Sturmian bounds for Li₂H₄⁹⁺ as a piece of the simple cubic lattice

Nuclei 1–6, of charges 1, 1, 3, 1, 3, 1, are fixed at (0,0,0), (0,0,1), (1,0,0), (1,0,1), (1,1,1) and (2,1,1), in units of 1.2. An electron in ℝ³, at distances r₁, …, r₆ from them, has H = −½Δ − 1/r₁ − 1/r₂ − 3/r₃ − 1/r₄ − 3/r₅ − 1/r₆ in atomic units. We enclose its ground energy E.

Bounds are rounded outwards (lower ones down, upper ones up), and the ratios Mv/v up for E's lower bound and down for its upper one. Gaps and percentages of −E come from the printed bounds.

The point group is C₁, and no two sites are equivalent. The table gives the distances Rᵢⱼ, the potential of the other charges Zⱼ, and ⟨H⟩ (rounded up) in each nucleus's own 1s orbital. Distances, overlaps and matrices are shown rounded, but used unrounded.
site | to 1 | to 2 | to 3 | to 4 | to 5 | to 6 | Σ Zⱼ/Rᵢⱼ | 1s energy
1 | 0 | 1.2 | 1.2 | 1.70 | 2.08 | 2.94 | 5.71 | −5.41
2 | 1.2 | 0 | 1.70 | 1.2 | 1.70 | 2.68 | 5.57 | −5.41
3 | 1.2 | 1.70 | 0 | 1.2 | 1.70 | 2.08 | 4.50 | −8.99
4 | 1.70 | 1.2 | 1.2 | 0 | 1.2 | 1.70 | 7.01 | −6.24
5 | 2.08 | 1.70 | 1.70 | 1.2 | 0 | 1.2 | 4.50 | −8.99
6 | 2.94 | 2.68 | 2.08 | 1.70 | 1.2 | 0 | 5.25 | −5.11
Site 3 gives E ≤ −8.99, and merging all 10 units of charge gives E ≥ −50.

In the inner product of −½Δ + k²/2, k/rᵢ = Σₙ Pᵢₙ/n, where Pᵢₙ projects on the n² Sturmians of shell n about site i (hydrogen orbitals, all with exponent k). So H ≥ −k²/2 exactly when K = Σ ZᵢPᵢₙ/n is at most k (Birman–Schwinger). Past shell N, replacing 1/n by 1/(N+1) raises K and gives a lower bound on E, while replacing it by 0 gives an upper bound. As Σₙ Pᵢₙ = 1, either leaves a finite matrix.

For N = 1, K ≤ 5 + ½Σ ZᵢPᵢ₁, and that sum's nonzero eigenvalues are those of Mᵢⱼ = S(Rᵢⱼ)Zⱼ, with the overlap S(R) = (1+kR)e^(−kR). For a positive v, the top one lies between the least and greatest (Mv)ᵢ/vᵢ (Collatz–Wielandt). At k = 6.6, S(1.2) = 0.0032 and the rest are under 0.0005. With v = 1 the greatest ratio is 3.008. So K ≤ 5 + 3.008/2 ≤ 6.6, and E ≥ −21.78.
For the upper bound, K ≥ Σ ZᵢPᵢ₁. At k = 3.1, S(1.2) = 0.114, S(1.70) = 0.032, S(2.08) = 0.012, S(2.68) = 0.0023 and S(2.94) = 0.0011. Here are M and a v:
M | 1 | 2 | 3 | 4 | 5 | 6 | v | Mv/v
1 | 1 | 0.114 | 0.343 | 0.032 | 0.036 | 0.001 | 0 | –
2 | 0.114 | 1 | 0.097 | 0.114 | 0.097 | 0.002 | 0 | –
3 | 0.114 | 0.032 | 3 | 0.114 | 0.097 | 0.012 | 4 | 3.101
4 | 0.032 | 0.114 | 0.343 | 1 | 0.343 | 0.032 | 1 | 3.402
5 | 0.012 | 0.032 | 0.097 | 0.114 | 3 | 0.114 | 3 | 3.168
6 | 0.001 | 0.002 | 0.036 | 0.032 | 0.343 | 1 | 0 | –
So K reaches 3.101 ≥ 3.1, and E ≤ −4.805.

More shells, with k tuned, give these bounds in interval arithmetic.
N | functions | tail 10/(N+1) | lower | upper | gap/(−E) | time
1 | 6 | 5 | −21.2 | −4.9 | 177% | 30 ms
2 | 30 | 10/3 | −14.3 | −5.8 | 92% | 20 ms
3 | 84 | 5/2 | −11.5 | −7.2 | 47% | 30 ms
4 | 180 | 2 | −10.3 | −8.2 | 23% | 60 ms
6 | 546 | 10/7 | −9.63 | −8.99 | 6.9% | 0.2 s
8 | 1224 | 10/9 | −9.48 | −9.18 | 3.3% | 1.3 s
9 | 1710 | 1 | −9.45 | −9.23 | 2.4% | 2.7 s
From N = 6 to 9 the gap falls like N^−2.6. The upper bound passes site 3's −8.99 by N = 8. An uncertified Ritz calculation in 312 Gaussians gives −9.35.

A cut only misprices the weight beyond it. Here, uncertified, are the N = 9 trial state's weights ⟨Pᵢₙ⟩ in percent, the Gaussians' ⟨1/rᵢ⟩ = −∂E/∂Zᵢ, and the same derivative of the N = 2 lower bound.
site | n=1 | 2 | 3 | 4 | 5 | 6 | n>6 | ⟨1/rᵢ⟩ | at N=2
1 | 0.8 | 5.7 | 18.8 | 26.0 | 15.9 | 10.6 | 22.2 | 0.688 | 1.77
2 | 0.4 | 3.2 | 13.8 | 28.1 | 24.3 | 9.4 | 20.8 | 0.641 | 1.76
3 | 38.9 | 13.6 | 9.8 | 11.8 | 11.2 | 5.3 | 9.4 | 1.71 | 3.53
4 | 5.0 | 18.9 | 31.3 | 22.2 | 9.8 | 4.3 | 8.5 | 0.972 | 1.77
5 | 36.8 | 12.9 | 9.9 | 12.6 | 12.1 | 5.7 | 10.0 | 1.66 | 3.53
6 | 0.5 | 4.5 | 16.6 | 25.7 | 17.7 | 11.9 | 23.1 | 0.660 | 1.77
So ⟨−½Δ⟩ ≈ −9.355 + 0.688 + 0.641 + 3×1.71 + 0.972 + 3×1.66 + 0.660 ≈ 3.7. Cutting only some sites from 6 shells to 2 drops the lower bound from −9.628 to −11.21 for {5} (17% of −E), −11.20 for {3} (17%), −10.12 for {6} (5.3%), −10.10 for {1} (5.1%), −10.10 for {2} (5.1%) and −9.928 for {4} (3.3%).

Changing the charge of {5}, at N = 6:
charge | E
0.75 | [−7.96, −7.43]
1.5 | [−8.46, −7.86]
2.25 | [−8.97, −8.33]
3 | [−9.63, −8.99]
3.75 | [−12.3, −10.7]
4.5 | [−15.8, −13.2]
E is concave in it, with slope −⟨1/r₅⟩. So the chords from 3 to 0.75 and 3.75 prove 0.45 ≤ ⟨1/r₅⟩ ≤ 4.42.